Interstitial ordering on the triangular lattice, with a hard core, V₂, V₃ and V₅

The infinite triangular lattice consists of the integer points (x, y), with metric R² = x² + xy + y². Each site has an occupation n = 0 or 1, and H = Σ V nᵢnⱼ, counting each pair once, with couplings labelled by symmetry class. No two particles may form a pair of class 1. The particles model guest atoms in one gallery of a layered host, ignoring any lower symmetry of the host.

class | R² | example | pairs per site
1 | 1 | (0,0) to (1,0) | 3
2 | 3 | (0,0) to (1,1) | 3
3 | 4 | (0,0) to (2,0) | 3
5 | 9 | (0,0) to (3,0) | 3

Bound the least energy per site E₀ at each filling θ from 0 to close packing, for (V₂, V₃, V₅) = (6, 7, −6), (10, −1, −2), (20, 15, 11) and (12, 5, 3).

With spatial averages θ = ⟨n⟩ and P = ⟨nᵢnⱼ⟩, the energy per site is E = 3V₂P₂ + 3V₃P₃ + 3V₅P₅. An inequality that holds in every state of a small cluster can be averaged over all the cluster's symmetry images. That makes it a linear constraint on these moments in any configuration, periodic or not. Below, a, b, c, … are the values on a cluster's sites, in order, and brackets give the classes of their pairs. Coexisting domains of two structures attain the chord between their points (θ, E). Kanamori's method proves a chord to be E₀ by writing E minus the chord as a sum of nonnegative terms.

For (6, 7, −6), E = 18P₂ + 21P₃ − 18P₅. A search of periodic cells suggests these structures, with moments (θ, P₂, P₃, P₅):
I: the empty lattice; (0, 0, 0, 0); E = 0
II: particles only at (0,0), with periods (3,0), (0,3) (9-site 3×3 cell); (1/9, 0, 0, 1/9); E = −2
III: particles only at (0,0), (1,1), with periods (3,0), (0,3) (9-site 3×3 cell); (2/9, 1/9, 0, 2/9); E = −2
IV: particles only where x − y ≡ 0 mod 3 (3-site √3×√3 cell); (1/3, 1/3, 0, 1/3); E = 0

On the pair a (0,0), b (3,0) [in class 5], L₁ = ⟨a(1−b)⟩ = θ − P₅ ≥ 0.
Chord I–II is exact, as E + 18θ = 18L₁ + 18P₂ + 21P₃ ≥ 0.
On the 10-site cluster a (2,−1), b (0,0), c (1,0), d (2,0), e (3,0), f (0,1), g (1,1), k (2,1), l (0,2), m (1,2), add these lines, whose means follow the arrows:
  4(b + e) − 2(a + c + d + f + g + k + l + m) → −8θ
  2(ag + ck + cl + df + dm + fm + kl) + ab + ae + bg + eg → 18P₂
  2(af + ak + cm + dl + fk) − 4(bd + ce) → 2P₃
  −10be → −10P₅
  2(al + am + bm + el) − 4(bk + ef) → 0, in a further class 4, with R² = 7
Over 66 allowed states the least sum is −2, so L₂ = 1 − 4θ + 9P₂ + P₃ − 5P₅ ≥ 0.
Chord II–III is exact, as E + 2 = 8L₁ + 2L₂ + 19P₃ ≥ 0.
On a (0,0), b (1,0), c (2,0), d (0,1), e (1,1), f (0,2) [ab, ad, bc, bd, be, ce, de, df, ef excluded; ae, bf, cd in class 2; ac, af, cf in 3], the integer N = a+b+c+d+e+f has ⟨N⟩ = 6θ and ⟨N²⟩ = 6θ + 6P₂ + 6P₃, so (N−1)(N−2) ≥ 0 gives L₃ = 1 − 6θ + 3P₂ + 3P₃ ≥ 0.
Chord III–IV is exact, as E − (18θ − 6) = 18L₁ + 6L₃ + 3P₃ ≥ 0.
On (0,0), (2,0), (0,1) [ac excluded; bc in 2; ab in 3], (a−b+c)(a−b+c−1) ≥ 0 gives L₄ = θ − P₂ − P₃ ≥ 0.
Also 1/3 − θ = (1/3)L₃ + L₄, so IV is close-packed.

So at chemical potential μ the ground state has θ = 1/9 for −18 < μ < 0 and θ = 2/9 for 0 < μ < 18. A linear program at fixed θ also bounds E₀, starting from the range that the one-site moment leaves each term alone (Fréchet's inequalities). The table gives its bound at the θ of II, III and IV as larger clusters are admitted, and the worst gap there, relative to |E| = 2 of II.

θ | 1/9 | 2/9 | 1/3 | gap
each term alone (Fréchet) | −2 | −4 | −6 | 300%
plus L on ≤ 3 sites | −2 | −4 | −6 | 300%
plus L on ≤ 6 sites | −2 | −2 | 0 | 0
plus L on ≤ 10 sites | −2 | −2 | 0 | 0

For (10, −1, −2), E = 30P₂ − 3P₃ − 6P₅. The candidates are:
I: θ = 0, E = 0
II: θ = 1/9, E = −2/3
V: particles only at (0,0), with periods (2,0), (0,2) (4-site 2×2 cell); (1/4, 0, 1/4, 0); E = −3/4
IV: θ = 1/3, E = 8

On (0,0), (1,0), (3,0) [ab excluded; bc in 3; ac in 5], (a+b−c)(a+b−c−1) ≥ 0 gives L₅ = θ − P₃ − P₅ ≥ 0.
Chord I–II is exact, as E + 6θ = 6L₅ + 30P₂ + 3P₃ ≥ 0.
On a (2,−1), b (0,0), c (1,0), d (2,0), e (3,0), f (0,1), g (1,1), k (2,1), l (0,2), m (1,2), o (2,2), add:
  2(b + o) − (c + d + f + g + k + l + m) → −3θ
  ae + ag + ck + cl + df + dm + eg + fm + kl → 9P₂
  cm + dl + fk − 2(bd + do) → −P₃
  −3(ao + be) → −6P₅
  al + bm + el + fo − 2(bk + co) → 0, in class 4
Over 103 allowed states the least sum is −1, so L₆ = 1 − 3θ + 9P₂ − P₃ − 6P₅ ≥ 0.
Chord II–V is exact, as E − (−(3/5)θ − 3/5) = (12/5)L₅ + (3/5)L₆ + (123/5)P₂ ≥ 0.
On a (0,0), b (1,0), c (2,0), d (0,1), e (1,1) [ab, ad, bc, bd, be, ce, de excluded; ae, cd in 2; ac in 3], N = a+b+c+d+e has ⟨N⟩ = 5θ and ⟨N²⟩ = 5θ + 4P₂ + 2P₃, so (N−1)(N−2) ≥ 0 gives L₇ = 1 − 5θ + 2P₂ + P₃ ≥ 0.
Chord V–IV is exact, as E − (105θ − 27) = 24L₄ + 6L₅ + 27L₇ ≥ 0.
So θ = 1/9 for −6 < μ < −3/5 and θ = 1/4 for −3/5 < μ < 105. At θ = 1/3 the linear program's bound, with Fréchet's inequalities always kept, drops from 8 to 4 without L₄ and 1/10 without L₇. No other single L matters there.

For (20, 15, 11), E = 60P₂ + 45P₃ + 33P₅. The candidates are:
I: θ = 0, E = 0
VI: particles only where 2x − y ≡ 0 mod 7 (7-site √7×√7 cell); (1/7, 0, 0, 0); E = 0
VII: particles only where x − y ≡ 0 mod 5 (5-site cell); (1/5, 1/15, 0, 0); E = 4
VIII: particles only where x − y ≡ 0 mod 4 (4-site cell); (1/4, 1/12, 1/12, 0); E = 35/4
IX: particles only where 3x − y ≡ 0, 2, 7, 9 mod 15 (15-site cell); (4/15, 1/9, 1/9, 1/45); E = 62/5
X: particles only where x − y ≡ 0, 3 mod 7 (7-site cell); (2/7, 4/21, 1/21, 2/21); E = 117/7
IV: θ = 1/3, E = 31

Chord I–VI is exact, as E = 60P₂ + 45P₃ + 33P₅ ≥ 0.
On the centred hexagon a (1,0), b (2,0), c (0,1), d (1,1), e (2,1), f (0,2), g (1,2) [ab, ac, ad, bd, be, cd, cf, de, df, dg, eg, fg excluded; ae, af, bc, bg, cg, ef in 2; ag, bf, ce in 3], N = a+b+c+d+e+f+g has ⟨N⟩ = 7θ and ⟨N²⟩ = 7θ + 12P₂ + 6P₃, so (N−1)(N−2) ≥ 0 gives L₈ = 1 − 7θ + 6P₂ + 3P₃ ≥ 0.
Chord VI–VII is exact, as E − (70θ − 10) = 10L₈ + 15P₃ + 33P₅ ≥ 0.
Chord VII–VIII is exact, as E − (95θ − 15) = 10L₃ + 5L₈ + 33P₅ ≥ 0.
On the centred triangle a (0,0), b (3,0), c (1,1), d (0,3) [ac, bc, cd in 2; ab, ad, bd in 5], N = a+b−c+d has ⟨N⟩ = 2θ and ⟨N²⟩ = 4θ − 6P₂ + 6P₅, so N(N−1) ≥ 0 gives L₉ = θ − 3P₂ + 3P₅ ≥ 0.
On a (0,−2), b (1,−2), c (2,−2), d (3,−2), e (0,−1), f (2,−1), g (−2,0), k (−1,0), l (0,0), m (1,0), o (2,0), p (3,0), r (−2,1), s (0,1), t (2,1), u (−2,2), v (−1,2), w (0,2), β (1,2), γ (−2,3), ζ (0,3), add:
  e + f + k + o + v + w − (a + d + g + p + γ + ζ) − 3(l + m + s) → −9θ
  −(bl + cm + lr + mt + su + sβ) − 2(ak + do + eg + em + fl + fp + ks + lv + mw + os + vζ + wγ) → −30P₂
  ac + al + bd + dm + es + fs + gl + gu + km + lo + lw + mp + mv + pβ + rγ + sγ + sζ + tζ − (bk + bm + cl + co + er + ft + lu + mβ + rs + st + uw + vβ) − 2(ef + kv + ow) − 3(ag + dp + γζ) → −9P₃
  4(ad + gγ + pζ) + 3(as + ds + gm + lp + lζ + mγ) + br + ct + ew + fv + ko + uβ → 36P₅
  af + am + bs + cs + de + dl + gs + gv + kγ + lt + lβ + lγ + mr + mu + mζ + oζ + ps + pw − (ar + bg + bo + ck + cp + dt + eo + eu + ev + fk + fw + fβ + kw + ov + rw + tv + uζ + βγ) → 0, in class 4
Over 7,382 allowed states the least sum is −6, so L₁₀ = 2 − 3θ − 10P₂ − 3P₃ + 12P₅ ≥ 0.
Chord VIII–IX is not proved: E − (219θ − 1335/29) = (1323/29)L₇ + (282/29)L₉ + (6/29)L₁₀ + (39/29)P₅ ≥ 0 falls 1/29 short, at moments (15/58, 5/58, 7/58, 0) for which no structure was found.
On a (1,−1), b (−1,0), c (0,0), d (1,0), e (2,0), f (0,1) [ac, ad, bc, cd, cf, de, df excluded; ab, ae, af, bf, ef in 2; bd, ce in 3; be in 5], N = a−b+c+d−e+f has ⟨N⟩ = 2θ and ⟨N²⟩ = 6θ − 6P₂ − 4P₃ + 2P₅, so N(N−1) ≥ 0 gives L₁₁ = 2θ − 3P₂ − 2P₃ + P₅ ≥ 0.
Chord IX–X is exact, as E − ((453/2)θ − 48) = 48L₇ + (21/2)L₉ + (3/2)L₁₁ ≥ 0.
Chord X–IV is exact, as E − (300θ − 69) = 21L₃ + 48L₇ + 33L₁₁ ≥ 0.
So θ = 1/7 for 0 < μ < 70, θ = 1/5 for 70 < μ < 95 and θ = 2/7 for 453/2 < μ < 300. This leaves out the structures next to an unproved chord. At θ = 1/3 the linear program's bound drops from 31 to 61/3 without L₇ and 82/3 without L₁₁. No other single L matters there.

For (12, 5, 3), E = 36P₂ + 15P₃ + 9P₅. The candidates are:
I: θ = 0, E = 0
VI: θ = 1/7, E = 0
V: θ = 1/4, E = 15/4
XI: particles only at (0,0), (2,0), (4,0), (5,1), (0,2), (2,2), (1,4), with periods (3,3), (−3,6) (27-site 3√3×3√3 cell); (7/27, 2/27, 4/27, 0); E = 44/9
IX: θ = 4/15, E = 88/15
X: θ = 2/7, E = 59/7
IV: θ = 1/3, E = 15

Chord I–VI is exact, as E = 36P₂ + 15P₃ + 9P₅ ≥ 0.
Chord VI–V is exact, as E − (35θ − 5) = 5L₈ + 6P₂ + 9P₅ ≥ 0.
Chord V–XI is exact, as E − (123θ − 27) = 27L₇ + 6L₁₁ + 3P₅ ≥ 0.
On the sites of L₁₀, add:
  4(l + m + s) + e + f + k + o + v + w → 18θ
  −(ak + do + eg + fp + vζ + wγ) − 2(bl + cm + lr + mt + su + sβ) − 4(em + fl + ks + lv + mw + os) → −42P₂
  −(bm + cl + es + fs + km + lo + lu + lw + mv + mβ + rs + st) − 2(ag + dp + ef + kv + ow + γζ) → −24P₃
  2(ad + br + ct + ew + fv + gγ + ko + pζ + uβ) + as + ds + gm + lp + lζ + mγ → 24P₅
Over 7,382 allowed states the least sum is −2, so L₁₂ = 1 + 9θ − 21P₂ − 12P₃ + 12P₅ ≥ 0.
Chord XI–IX is exact, as E − (132θ − 88/3) = 29L₇ + 5L₁₁ + (1/3)L₁₂ ≥ 0.
Chord IX–X is exact, as E − ((269/2)θ − 30) = 30L₇ + (1/2)L₉ + (15/2)L₁₁ ≥ 0.
Chord X–IV is exact, as E − (138θ − 31) = L₃ + 30L₇ + 9L₁₁ ≥ 0.
So θ = 1/7 for 0 < μ < 35, θ = 1/4 for 35 < μ < 123, θ = 7/27 for 123 < μ < 132, θ = 4/15 for 132 < μ < 269/2 and θ = 2/7 for 269/2 < μ < 138. At θ = 1/3 the linear program's bound drops from 15 to 25/3 without L₇ and 57/4 without L₁₁. No other single L matters there.

The searches whose results were kept took 1 s.